A characteristic polynomial for the Bose–Hubbard model on the complete graph of five sites

The bonds ⟨ij⟩ are 1–2, 1–3, 1–4, 1–5, 2–3, 2–4, 2–5, 3–4, 3–5, 4–5. N bosons have H = −Σ t(bᵢ†bⱼ + bⱼ†bᵢ) + Σ U nᵢ(nᵢ − 1)/2. Enclose the lowest eigenvalue E₀ for
  (a) N = 3; t = 1; U = 12
  (b) N = 3; t = 3; U = 1
  (c) N = 3; t = 1; U = 20
  (d) N = 3; t = 2; U = 3

Bounds are rounded outwards (lower ones down, upper ones up). Percentages come from the rounded numbers as printed.

(a) Use the symmetric wavefunction ψ of the N positions, labelled by the sites' occupations. A hop from a site with n bosons then carries a factor n. No off-diagonal element is positive, so by Perron–Frobenius some ground state is nonnegative and has every symmetry. Up to the site permutations (1 2 3 4 5) and (1 2), the amplitudes (with their weights) are ψ₁ on 30000 (5), ψ₂ on 21000 (60), ψ₃ on 11100 (60). The weight w counts the configurations that share an amplitude, times N!/Π nᵢ!. H is symmetric for the squared norm Σ wψ², and ⟨H⟩ = Σ wψ(Hψ)/Σ wψ². On the amplitudes, H acts as
  (Hψ)₁ = 36ψ₁ − 12ψ₂
  (Hψ)₂ = −ψ₁ + 7ψ₂ − 6ψ₃
  (Hψ)₃ = −6ψ₂ − 6ψ₃
The sums of the principal minors, size by size, are 36 + 7 − 6 = 37; 240 − 216 − 78 = −54; −2736. So q(x) = det(x − H) = x³ − 37x² − 54x + 2736.

Expand about a whole number just below the spectrum: q(−9 + u) = u³ − 64u² + 855u − 504. The roots u are real because H is Hermitian, and positive because the signs alternate. With cₖ the coefficient of uᵏ, Σ 1/u = −c₁/c₀ and Σ 1/u² = (c₁² − 2c₀c₂)/c₀², and each sum exceeds the term of the lowest root. Σ 1/u = 95/56 gives E₀ ≥ −8.4106 (Newton's step), and Σ 1/u² = (855² − 2·504·64)/504² gives E₀ ≥ −9 + 504/√666513 ≥ −8.3827. The quotient of the sums is a weighted mean of the roots, so E₀ ≤ −9 + 855·504/666513 ≤ −8.3534. The trial state ψ = (1, 3, 8) has Hψ = (0, −28, −66) and ⟨H⟩ = (−5040 − 31680)/(5 + 540 + 3840) = −7344/877 ≤ −8.3740.

Hence −8.3827 ≤ E₀ ≤ −8.3740, a gap of 0.10% of the trial energy's depth below the best unsymmetrized configuration (at 0). Numerically (uncertified) E₀ ≈ −8.38224, so the upper bound has 95% of the slack.

(b) Now
  (Hψ)₁ = 3ψ₁ − 36ψ₂
  (Hψ)₂ = −3ψ₁ − 14ψ₂ − 18ψ₃
  (Hψ)₃ = −18ψ₂ − 18ψ₃
The minors add to 3 − 14 − 18 = −29; −150 − 54 − 72 = −276; 1728. So q(x) = x³ + 29x² − 276x − 1728.

Now q(−36 + u) = u³ − 79u² + 1524u − 864. Σ 1/u = 127/72 gives E₀ ≥ −35.4331, and Σ 1/u² = (1524² − 2·864·79)/864² gives E₀ ≥ −36 + 864/√2186064 ≥ −35.4157. Their quotient gives E₀ ≤ −36 + 1524·864/2186064 ≤ −35.3976. The trial state ψ = (1, 1, 1) has Hψ = (−33, −35, −36) and ⟨H⟩ = (−165 − 2100 − 2160)/(5 + 60 + 60) = −177/5 = −35.4.

Hence −35.4157 ≤ E₀ ≤ −35.4, a gap of 0.044% of the trial energy's depth below the best unsymmetrized configuration (at 0). Numerically E₀ ≈ −35.4155, so the upper bound has 99% of the slack.

(c) Now
  (Hψ)₁ = 60ψ₁ − 12ψ₂
  (Hψ)₂ = −ψ₁ + 15ψ₂ − 6ψ₃
  (Hψ)₃ = −6ψ₂ − 6ψ₃
The minors add to 60 + 15 − 6 = 69; 888 − 360 − 126 = 402; −7488. So q(x) = x³ − 69x² + 402x + 7488.

Now q(−8 + u) = u³ − 93u² + 1698u − 656. Σ 1/u = 849/328 gives E₀ ≥ −7.6137, and Σ 1/u² = (1698² − 2·656·93)/656² gives E₀ ≥ −8 + 656/√2761188 ≥ −7.6053. Their quotient gives E₀ ≤ −8 + 1698·656/2761188 ≤ −7.5965. The trial state ψ = (0, 1, 4) has Hψ = (−12, −9, −30) and ⟨H⟩ = (−540 − 7200)/(60 + 960) = −129/17 ≤ −7.5882.

Hence −7.6053 ≤ E₀ ≤ −7.5965, a gap of 0.12% of the upper bound's depth below the best unsymmetrized configuration (at 0). Numerically E₀ ≈ −7.60516, so the upper bound has 98% of the slack.

(d) Now
  (Hψ)₁ = 9ψ₁ − 24ψ₂
  (Hψ)₂ = −2ψ₁ − 7ψ₂ − 12ψ₃
  (Hψ)₃ = −12ψ₂ − 12ψ₃
The minors add to 9 − 7 − 12 = −10; −111 − 108 − 60 = −279; 36. So q(x) = x³ + 10x² − 279x − 36.

Now q(−23 + u) = u³ − 59u² + 848u − 496. Σ 1/u = 53/31 gives E₀ ≥ −22.4151, and Σ 1/u² = (848² − 2·496·59)/496² gives E₀ ≥ −23 + 496/√660576 ≥ −22.3898. Their quotient gives E₀ ≤ −23 + 848·496/660576 ≤ −22.3632. The trial state ψ = (4, 5, 6) has Hψ = (−84, −115, −132) and ⟨H⟩ = (−1680 − 34500 − 47520)/(80 + 1500 + 2160) = −4185/187 ≤ −22.3796.

Hence −22.3898 ≤ E₀ ≤ −22.3796, a gap of 0.046% of the trial energy's depth below the best unsymmetrized configuration (at 0). Numerically E₀ ≈ −22.3894, so the upper bound has 96% of the slack.